Boundary terms in a cluster bound for the extended Hubbard model of polypyrrole

An infinite chain of C4H3N units is modelled by one π orbital on each of the sites A, B, C, D (carbon); E (NH). Each cell's bonds, with the far end's cell offset in brackets, are of four types:
  α: A–B, C–D, with t = 2.6
  β: B–C, with t = 2.2
  γ: D–A(1), with t = 2.2
  δ: A–E, D–E, with t = 2.1
Coordination numbers are 3 for A and D, and 2 for B, C and E.

  H = Σ_bonds [−t T_ij + V q_i q_j] + Σ_sites [(U/2) q_i² + ε q_i],

with T_ij = Σ_σ (c†_iσ c_jσ + h.c.) and q_i = n_i − Z_i. Here V = 4 and U = 10; ε = 0, Z = 1 on A, B, C and D; ε = −1, Z = 2 on E. Energies are in eV. There are n = 11/10 electrons per site, or 11/2 per cell (the neutral chain has 6 per cell, so it is doped), and e is the ground-state energy per site.

Take the clusters I = B0 C0 D0 A1 and II = A0 B0 C0 E0, with sites numbered 1 to 4 in that order. Sites are named by position, so B1 is site B of cell 1. Which equalities between the means of equivalent operators raise their lower bound on e most, once the weights of H's own terms are optimized?

Bounds are rounded outwards (lower ones down, upper ones up). Gaps and percentages come from the printed numbers.

Averaging a ground state over the lattice's symmetries keeps its energy and gives equivalent terms equal means. The equivalent sites are A ~ D and B ~ C. So if a cluster operator h has the same total coefficient, for each type of term, as one cell of H − μ Σ q_i, then 5e + 0.5μ = ⟨h⟩, which is at least the lowest level λ of h over all sectors of particle number and Sᶻ. Each bound has its own best μ, and a cluster's means refer to a mixture of the lowest states of h with the right density. Cluster I has the bonds α 23, β 12, γ 34. Cluster II has the bonds α 12, β 23, δ 14. Equal weights on all their symmetric copies give
  h on I = −2.6 T_23 − 1.1 T_12 − 2.2 T_34 + (10/3)(q_3² + q_4²) + 2.5(q_1² + q_2²) + 4(q_2 q_3 + q_3 q_4) + 2 q_1 q_2 − μ[(2/3)(q_3 + q_4) + 0.5(q_1 + q_2)],
  h on II = −2.6 T_12 − 1.1 T_23 − 4.2 T_14 + (10/3) q_1² + 2.5(q_2² + q_3²) + 5 q_4² + 4 q_1 q_2 + 2 q_2 q_3 + 8 q_1 q_4 − q_4 − μ[q_4 + (2/3) q_1 + 0.5(q_2 + q_3)],
and, adding the two λ, e ≥ −2.6036 at μ ≈ −1.04. The largest sector has 36 states. Some of the means that should agree are (uncertified)
  q_3² in I 0.438, q_4² in I 0.283, q_1² in II 0.535;
  q_1² in I 0.193, q_2² in I 0.379, q_2² in II 0.476, q_3² in II 0.262;
  T_23 in I 1.282, T_12 in II 1.323;
  q_2 q_3 in I −0.242, q_1 q_2 in II −0.305;
  T_12 in I 1.226, T_23 in II 1.025;
  q_3 in I −0.007, q_4 in I −0.007, q_1 in II 0.045;
  q_1 in I 0.006, q_2 in I 0.009, q_2 in II −0.002, q_3 in II −0.154.
The optimized weights, at μ = −0.87, round to
  h on I = −2.19 T_23 − 0.02 T_12 − 2.2 T_34 + 3.84 q_3² + 1.07 q_4² + 0.31 q_1² + 1.24 q_2² + 2.08 q_2 q_3 + 0.89 q_1 q_2 + 4 q_3 q_4 + 0.26 q_3 + 0.14 q_4 + 0.31 q_1 + 0.42 q_2.
  h on II = −3.01 T_12 − 2.18 T_23 − 4.2 T_14 + 5.09 q_1² + 6.57 q_2² + 1.88 q_3² + 5 q_4² + 5.92 q_1 q_2 + 3.11 q_2 q_3 + 8 q_1 q_4 − 0.13 q_4 + 1.34 q_1 + 1.04 q_2 − 0.03 q_3.
With 0, 1, 2, … electrons the lowest levels are about 12.30, 1.20, −4.53, −5.177, −5.181, −4.59, −3.37, 2.94, 14.56 on I; 56.48, 27.28, 6.72, −2.84, −7.420, −7.420, −4.57, 6.21, 24.92 on II. The proved minima give e ≥ [−5.1814 − 7.4204 + 0.87 × 0.5]/5 ≥ −2.4334. A separate certificate, not shown, has less rounded coefficients, and its own minima over all particle numbers give −2.4333.

Upper bounds come from trial states. Uncorrelated sites, filled at random so as to minimize just the on-site terms, have energy 0.55. A Hartree–Fock state in a doubled cell (local spins up to 0.21, a net spin of 0.04 per site, densities that differ by up to 0.12 on equivalent sites) gives e ≤ −1.2883. Matrix-product states of bond dimension 16, 40 and 100 give e ≤ −1.5136, −1.5534 and −1.5611. A gap is the distance from a lower bound to −1.5611, relative to the energy 0.55 + 1.5611 = 2.1111 gained over the uncorrelated sites.

If operators F and G are equivalent in the lattice, a multiple of F − G may be added to h, and the best one forces ⟨F⟩ = ⟨G⟩. We write X_ij = Σ_σ (c†_iσ c_jσ + h.c.)(n_i,−σ − ½), Y_ij = Σ_σ (c†_iσ c_jσ + h.c.)(n_i,−σ − n_j,−σ)² and R_kij = c†_k↑ c†_k↓ (c_i↓ c_j↑ + c_j↓ c_i↑) + h.c. For the five types of operator whose means disagree most, among simple ones on up to three orbitals, imposing just the most violated relation gives
  T_13 in II − T_13 in I, with mean 0.209: e ≥ −2.4117;
  q_3 q_4² in II − q_2 q_4² in II, with mean 0.114: e ≥ −2.4146;
  q_2 q_4 in II − q_3 q_4 in II, with mean 0.103: e ≥ −2.4081;
  T_24 in II − T_34 in II, with mean 0.092: e ≥ −2.4308;
  q_1 T_23 in I − q_3 T_12 in II, with mean 0.082: e ≥ −2.4284.
Each step below makes such trials and keeps the best, reoptimizing all coefficients. An arrow is a translation, and ~ another symmetry.
step | F | G | their sites | ⟨F⟩, ⟨G⟩ before | both after | lower bound | its rise as a share of the starting gap
1 | q_2 q_4 in II | q_3 q_4 in II | B0 E0 ~ C0 E0 | 0.059, −0.044 | 0.013 | −2.4081 | 2.9%
2 | T_13 in II | T_13 in I | A0 C0 ~ B0 D0 | 0.259, 0.032 | 0.164 | −2.3860 | 2.5%
3 | q_3 T_24 in II | q_2 T_34 in II | C0 B0 E0 ~ B0 C0 E0 | 0.162, 0.073 | 0.113 | −2.3741 | 1.4%
4 | R_324 in II | R_234 in II | C0 B0 E0 ~ B0 C0 E0 | −0.071, −0.161 | −0.117 | −2.3614 | 1.5%
5 | Y_12 in I | Y_23 in II | B0 C0 → B0 C0 | 1.246, 1.176 | 1.197 | −2.3547 | 0.8%
6 | T_24 in II | T_34 in II | B0 E0 ~ C0 E0 | −0.356, −0.427 | −0.394 | −2.3499 | 0.6%
7 | q_2 T_13 in II | q_2 T_13 in I | B0 A0 C0 ~ C0 B0 D0 | −0.227, −0.259 | −0.237 | −2.3469 | 0.3%
8 | X_13 in II | X_31 in I | A0 C0 ~ D0 B0 | 0.031, −0.015 | 0.011 | −2.3422 | 0.5%
9 | q_1 q_2² in I | q_2 q_1² in I | B0 C0 ~ C0 B0 | 0.023, −0.031 | −0.003 | −2.3381 | 0.5%
10 | X_32 in II | X_23 in II | C0 B0 ~ B0 C0 | 0.0003, −0.053 | −0.027 | −2.3360 | 0.2%
11 | X_31 in II | X_13 in I | C0 A0 ~ B0 D0 | −0.014, −0.057 | −0.033 | −2.3336 | 0.3%
12 | R_123 in I | R_312 in II | B0 C0 D0 ~ C0 A0 B0 | 0.076, 0.034 | 0.044 | −2.3326 | 0.1%

At step 4 the largest mismatch, 0.109 between X_12 in I and X_21 in I, would have gained 0.0016, against 0.0127 for the one kept.

Optimizing the weights of H's terms imposes 14 relations and gives −2.4333. Whole families, with S_i the spin at i, P_ij = c†_i↑ c†_i↓ c_j↓ c_j↑ + h.c. and S_ij = ½ c†_i σ c_j + h.c. (σ being the Pauli matrices), add to that:
family | more relations | lower bound | share of that gap closed
+ q_i q_j | 2 | −2.3969 | 4.2%
+ T_ij | 2 | −2.4004 | 3.8%
+ S_k·S_ij | 4 | −2.4073 | 3.0%
+ q_i q_j² | 10 | −2.4083 | 2.9%
+ Y_ij | 4 | −2.4115 | 2.5%
+ q_k S_i·S_j | 4 | −2.4190 | 1.6%
+ X_ij | 10 | −2.4195 | 1.6%
+ q_k T_ij | 4 | −2.4233 | 1.1%
+ q_k² T_ij | 4 | −2.4268 | 0.7%
+ q_k² S_i·S_j | 4 | −2.4285 | 0.6%
+ R_kij | 4 | −2.4287 | 0.5%
+ P_ij | 4 | −2.4291 | 0.5%
+ q_i² q_j² | 4 | −2.4319 | 0.2%
+ S_i·S_j | 4 | −2.4321 | 0.1%
+ q_k q_i q_j | 1 | −2.4327 | 0.1%
+ the families on up to two orbitals together | 40 | −2.3322 | 12%
+ the families on up to three orbitals together | 65 | −2.3145 | 14%
The first eight families' largest mismatches at the optimized weights are q_2 q_4 in II 0.059 against q_3 q_4 in II −0.044; T_13 in II 0.242 against T_13 in I 0.033; S_3·S_12 in I −0.013 against S_1·S_23 in II −0.082; q_3 q_4² in II 0.052 against q_2 q_4² in II −0.062; Y_13 in II 0.091 against Y_13 in I 0.011; q_3 S_1·S_2 in II 0.040 against q_1 S_2·S_3 in I 0.012; X_12 in I 0.022 against X_23 in II −0.049; q_1 T_23 in I −0.056 against q_3 T_12 in II −0.138.
The last row took 0.9 s from a warm start, and the twelve chosen relations reach 85% of its gain over their starting point.

The gap 0.7534 of the best bound splits among the terms of H by the difference of their uncertified means:
term | coefficient per site | mean in the bound | in the best trial state | part of the gap
q_i² on A and D | 2 | 0.451 | 0.398 | −0.106
q_i² on B and C | 2 | 0.364 | 0.363 | −0.002
q_i² on E | 1 | 0.556 | 0.234 | −0.322
q_i on E | −0.2 | −0.478 | −0.223 | −0.051
T_ij on α bonds | −1.04 | 1.014 | 1.173 | −0.165
q_i q_j on α bonds | 1.6 | −0.164 | −0.176 | −0.019
T_ij on β bonds | −0.44 | 1.432 | 1.158 | 0.121
q_i q_j on β bonds | 0.8 | −0.238 | −0.170 | 0.054
T_ij on γ bonds | −0.44 | 1.612 | 0.915 | 0.307
q_i q_j on γ bonds | 0.8 | −0.335 | −0.147 | 0.150
T_ij on δ bonds | −0.84 | 1.314 | 0.698 | 0.517
q_i q_j on δ bonds | 1.6 | −0.236 | −0.068 | 0.269

Result: −2.3145 ≤ e ≤ −1.5611 eV, a gap of 36%. The lower bound comes from adding the families on up to three orbitals together, by a separate certificate that is not shown. The best mean-field energy found, −1.2883, is too high by 0.2728 to 1.0262.